Certifying the spin gap of a C₁₁H₁₁ cation with one hexagon in the Hubbard model

The neutral parent is C₁₁H₁₁, with the SMILES [CH2]C(=C)C=Cc1ccccc1. Its 11 carbons, numbered in that order, have one π orbital each, and the 11 bonds are 1–2–3, 4–5–…–11, 2–4 and 6–11. The Hamiltonian is H = −t Σ hᵢⱼ + U Σ nᵢ↑nᵢ↓, where hᵢⱼ = Σσ (c†ᵢσ cⱼσ + h.c.) hops along a bond. Here t = 1 and U = 3, so energies are in units of t.

For 10 π electrons in this finite lattice model, E(S) is the lowest energy with total spin S. Which spin lies lowest, and by how much?

Bounds are rounded outwards (lower ones down, upper ones up). Gaps and ratios come from the rounded numbers.

The Hückel levels are ±2.166, ±1.825, ±1.292, ±1, ±0.554 and 0, so 10 free electrons close a shell below a gap of 0.554. Atom by atom, the frontier orbitals are (0.29, 0.16, 0.29, −0.50, −0.44, 0.25, 0.29, −0.09, −0.34, −0.09, 0.29) at −0.554 and (0.71, 0, −0.71, 0, 0, 0, 0, 0, 0, 0, 0) at 0. The table has the first four of the six possible spins.

S | multiplets | free electrons | E(S) ≤ (Lanczos vector)
0 | 60,984 | −13.67 | −8.3168
1 | 98,010 | −13.12 | −8.3474
2 | 45,375 | −11.57 | −7.3632
3 | 8,470 | −9.27 | −6.0649

The trial states suggest Δ = E(0) − E(1) ≈ 0.0306, but a positive lower bound on Δ needs a lower bound on E(0) above −8.3474. We minimize ⟨H⟩ over moments for which ⟨A†B⟩ is a positive semidefinite matrix, and verify the dual solution in interval arithmetic. The sector enters as ⟨A†Z⟩ = 0 for Z = Σnᵢ − 10 and the total Sᶻ − S and S⁺, which annihilate a multiplet's top state. Moments are averaged over the four permutations of the atoms that preserve H. Rung 0 draws A and B from 1, cᵢσ, nᵢ, nᵢ↑nᵢ↓, cᵢ↑cᵢ↓ and the spins Sᵢ, and each later rung adds a family, all together with adjoints, spin-rotated images and i ↔ j.

rung | added | moments | seconds | E(0) ≥ | E(1) ≥ | Δ ≥ | Δ ≤
0 | – | 237 and 431 | 0.3 | −13.6745 | −13.1209 | −5.3271 | 4.8041
1 | nᵢ↓cᵢ↑ on the 11 atoms | 330 and 617 | 0.5 | −9.4405 | −9.1877 | −1.0931 | 0.8709
2 | Sᶻᵢcⱼ↑ + S⁻ᵢcⱼ↓ on the 11 bonds | 628 and 1234 | 2.4 | −8.8924 | −8.7481 | −0.5450 | 0.4313
3 | Sᶻᵢcₖ↑ + S⁻ᵢcₖ↓ on the 13 pairs i, k two bonds apart | 1154 and 2401 | 12 | −8.7361 | −8.6493 | −0.3887 | 0.3325
4 | c†ⱼ↓cᵢ↑cᵢ↓ on the 11 bonds | 1754 and 3649 | 22 | −8.7118 | −8.6166 | −0.3644 | 0.2998
5 | c†ᵢσ cⱼσ′ and cᵢσ cⱼσ′ on the 11 bonds | 2005 and 4339 | 41 | −8.6738 | −8.5684 | −0.3264 | 0.2516

No rung proves Δ > 0: the last leaves 0.3570 between the bounds on E(0), which is 12 times the expected gap. The differences of each rung's two lower bounds, −0.2528, −0.1443, −0.0868, −0.0952 and −0.1054 from rung 1 on, are only estimates, and rungs 1, 2, 3, 4 and 5 have the sign opposite to the trial states'.

Fixing Sᶻ = 0 alone could never prove this order, since the triplet has such a component too. At rung 2 the bound with no condition on the spin is −8.8924, against −8.8924 for S = 0.

Some uncertified moments at rung 5, beside the symmetry-averaged trial states', are:

moment | S = 0, optimum | S = 0, trial | S = 1, optimum | S = 1, trial
⟨Sᶻ₁⟩ | 0.000 | 0.000 | 0.332 | 0.352
⟨Sᶻ₂⟩ | 0.000 | 0.000 | −0.062 | −0.086
⟨Sᶻ₄⟩ | 0.000 | 0.000 | 0.119 | 0.154
⟨Sᶻ₅⟩ | 0.000 | 0.000 | 0.051 | 0.039
⟨Sᶻ₆⟩ | 0.000 | 0.000 | 0.031 | 0.033
⟨Sᶻ₇⟩ | 0.000 | 0.000 | 0.060 | 0.058
⟨Sᶻ₈⟩ | 0.000 | 0.000 | −0.0002 | −0.027
⟨Sᶻ₉⟩ | 0.000 | 0.000 | 0.077 | 0.094
⟨h₁₂⟩ | 1.043 | 1.057 | 0.993 | 1.008
⟨h₂₄⟩ | 0.896 | 0.865 | 0.969 | 0.946
⟨h₄₅⟩ | 1.240 | 1.381 | 1.143 | 1.131
⟨h₅₆⟩ | 0.950 | 0.796 | 1.011 | 1.053
⟨h₆₇⟩ | 0.978 | 1.074 | 0.945 | 0.932
⟨h₇₈⟩ | 1.195 | 1.198 | 1.205 | 1.263
⟨h₈₉⟩ | 1.099 | 1.156 | 1.091 | 1.096
electrons per orbital at −1.000 | 1.750 | 1.848 | 1.760 | 1.848
electrons per orbital at −0.554 | 1.318 | 1.659 | 1.072 | 0.971
electrons per orbital at 0.000 | 0.783 | 0.259 | 0.980 | 1.000
electrons per orbital at 0.554 | 0.156 | 0.186 | 0.181 | 0.123

For other values of U the first rungs give these lower bounds on Δ.

U | E(1) ≤ | E(0) ≤ | difference | rung 1 | rung 2 | rung 3
1 | −11.206 | −11.500 | −0.294 | −0.478 | −0.361 | −0.328
2 | −9.620 | −9.722 | −0.102 | −0.782 | −0.383 | −0.278
4 | −7.352 | −7.240 | 0.112 | −1.347 | −0.700 | −0.515
8 | −5.154 | −5.053 | 0.101 | −1.806 | −0.957 | −0.722
16 | −3.716 | −3.664 | 0.052 | −1.941 | −0.963 | −0.712